Replacing an exponential by a rational function for an exponential well in four dimensions

(a) A particle in four dimensions has H = −∇² + V with V = 4/r − 40e^(−r) (ħ²/2m = 1). E₀ is its lowest energy. Enclose E₀ using only rational arithmetic for the lower bound.
(b) E₀ is its lowest energy with angular momentum ℓ = 1. The rest is as in (a).
(c) E₀ is its lowest energy with angular momentum ℓ = 2. The rest is as in (a).

Bounds are rounded outwards (lower ones down, upper ones up). Gaps and percentages come from the rounded numbers as printed.

(a) The ground state has no node, so work among radial states. Here ∇²ψ = ψ″ + 3ψ′/r, with weight r³.

For real W(r), integrating ‖ψ′ + Wψ‖² by parts gives H = A†A + U, with A = d/dr + W and U = V + div W − W², where div W = W′ + 3W/r (it is enough to treat ψ that vanish near r = 0). As A†A ≥ 0, E₀ ≥ inf U, and a number lies under U if the difference can be written with no negative term. Cutting the series of e^r makes the well deeper, so V may be replaced by a rational function under it.

With V ≥ 4/r − 40/(1 + r) and W = 3r/(r + 1),
  div W − W² = −3(3r² − 3r − 4)/(r + 1)²
  r(r + 1)²(U + 66/5) = 21r³/5 − 3r²/5 − 34r/5 + 4 = (21/5)r(r − 2/3)² + 5(r − 13/15)² + 11/45 ≥ 0
so E₀ ≥ −66/5 = −13.2.

With V ≥ 4/r − 40/(1 + r + r²/2) and W = (24r − 5)/(2(r² + 2r + 2)),
  div W − W² = −(480r³ − 518r² − 319r + 60)/(4r(r² + 2r + 2)²)
  r(r² + 2r + 2)²(U + 46/5) = 46r⁵/5 + 204r⁴/5 − 552r³/5 + 751r²/10 − 229r/20 + 1 = (r − 1)²[(r − 1/6)²(46r/5 + 36) + 334r²/15 + 413r/180] + 4r⁴ + r³/4 ≥ 0
so E₀ ≥ −46/5 = −9.2.

Upper bound. With the true V, ψ = e^(−ar) has ⟨H⟩ = a² + 8a/3 − 40(2a/(2a + 1))⁴, least near a = 1.98. For a = 2, E₀ ≤ 4 + 16/3 − 40(4/5)⁴ = −2644/375 < −7.05.

So −9.20 ≤ E₀ ≤ −7.05, a gap of 51% of the kinetic energy (4.19). Numerically (uncertified) E₀ ≈ −7.572. On the same scale the lower bounds −13.20 and −9.20 miss it by 134% and 39%, and the upper by 12%.

(b) Writing ψ = rYf(r), with Y a spherical harmonic, makes f a radial function in 6 dimensions, with ∇²f = f″ + 5f′/r and weight r⁵.

For real W(r), integrating ‖f′ + Wf‖² by parts gives H = A†A + U, with A = d/dr + W and U = V + div W − W², where div W = W′ + 5W/r (it is enough to treat f that vanish near r = 0).

With V ≥ 4/r − 40/(1 + r) and W = 2,
  div W − W² = −2(2r − 5)/r
  r(r + 1)(U + 54/5) = 34r²/5 − 96r/5 + 14 = (34/5)(r − 24/17)² + 38/85 ≥ 0
so E₀ ≥ −54/5 = −10.8.

With V ≥ 4/r − 40/(1 + r + r²/2) and W = 2(25r − 4)/(5(r² + 2r + 2)),
  div W − W² = −4(375r³ − 795r² − 654r + 100)/(25r(r² + 2r + 2)²)
  (r² + 2r + 2)²(U + 146/25) = 146r⁴/25 + 684r³/25 − 1932r²/25 + 1148r/25 = r(r − 1)²(146r/25 + 876/25) + 4r(r − 163/100)² + 631r/2500 ≥ 0
so E₀ ≥ −146/25 = −5.84.

With V ≥ 4/r − 40/(1 + r + r²/2 + r³/6) and W = 2,
  div W − W² = −2(2r − 5)/r
  r(r³ + 3r² + 6r + 6)(U + 86/17) = 18r⁴/17 + 292r³/17 + 822r²/17 − 2544r/17 + 84 = (r − 1)²(18r²/17 + 312r/17 + 84) + 16r³/17 ≥ 0
so E₀ ≥ −86/17 > −5.06.

Upper bound. With the true V, f = e^(−ar) has ⟨H⟩ = a² + 8a/5 − 40(2a/(2a + 1))⁶, least near a = 2.18. For a = 2, E₀ ≤ 4 + 16/5 − 40(4/5)⁶ = −10268/3125 < −3.28.

So −5.06 ≤ E₀ ≤ −3.28, a gap of 36% of the kinetic energy (4.96). Numerically (uncertified) E₀ ≈ −3.521. On the same scale the lower bounds −10.80, −5.84 and −5.06 miss it by 147%, 47% and 31%, and the upper by 4.9%.

(c) Writing ψ = r²Yf(r), with Y a spherical harmonic, makes f a radial function in 8 dimensions, with ∇²f = f″ + 7f′/r and weight r⁷.

For real W(r), integrating ‖f′ + Wf‖² by parts gives H = A†A + U, with A = d/dr + W and U = V + div W − W², where div W = W′ + 7W/r (it is enough to treat f that vanish near r = 0).

With V ≥ 4/r − 40/(1 + r) and W = 2,
  div W − W² = −2(2r − 7)/r
  r(r + 1)(U + 42/5) = 22r²/5 − 88r/5 + 18 = (22/5)(r − 2)² + 2/5 ≥ 0
so E₀ ≥ −42/5 = −8.4.

With V ≥ 4/r − 40/(1 + r + r²/2) and W = 5/3,
  div W − W² = −5(5r − 21)/(9r)
  r(r² + 2r + 2)(U + 7/2) = 13r³/18 + 154r²/9 − 425r/9 + 94/3 = (r − 1)²(13r/18 + 1747/504) + (845/56)(r − 53/39)² ≥ 0
so E₀ ≥ −7/2 = −3.5.

With V ≥ 4/r − 40/(1 + r + r²/2 + r³/6) and W = 8/5,
  div W − W² = −8(8r − 35)/(25r)
  r(r³ + 3r² + 6r + 6)(U + 64/25) = 76r³/5 + 228r²/5 − 744r/5 + 456/5 = (76/5)r(r − 1)² + 76(r − 41/38)² + 259/95 ≥ 0
so E₀ ≥ −64/25 = −2.56.

Upper bound. With the true V, f = e^(−ar) has ⟨H⟩ = a² + 8a/7 − 40(2a/(2a + 1))⁸, least near a = 2.09. For a = 2, E₀ ≤ 4 + 16/7 − 40(4/5)⁸ < −0.425.

So −2.560 ≤ E₀ ≤ −0.425, a gap of 48% of the kinetic energy (4.48). Numerically (uncertified) E₀ ≈ −0.4674. On the same scale the lower bounds −8.400, −3.500 and −2.560 miss it by 177%, 68% and 47%, and the upper by 0.95%.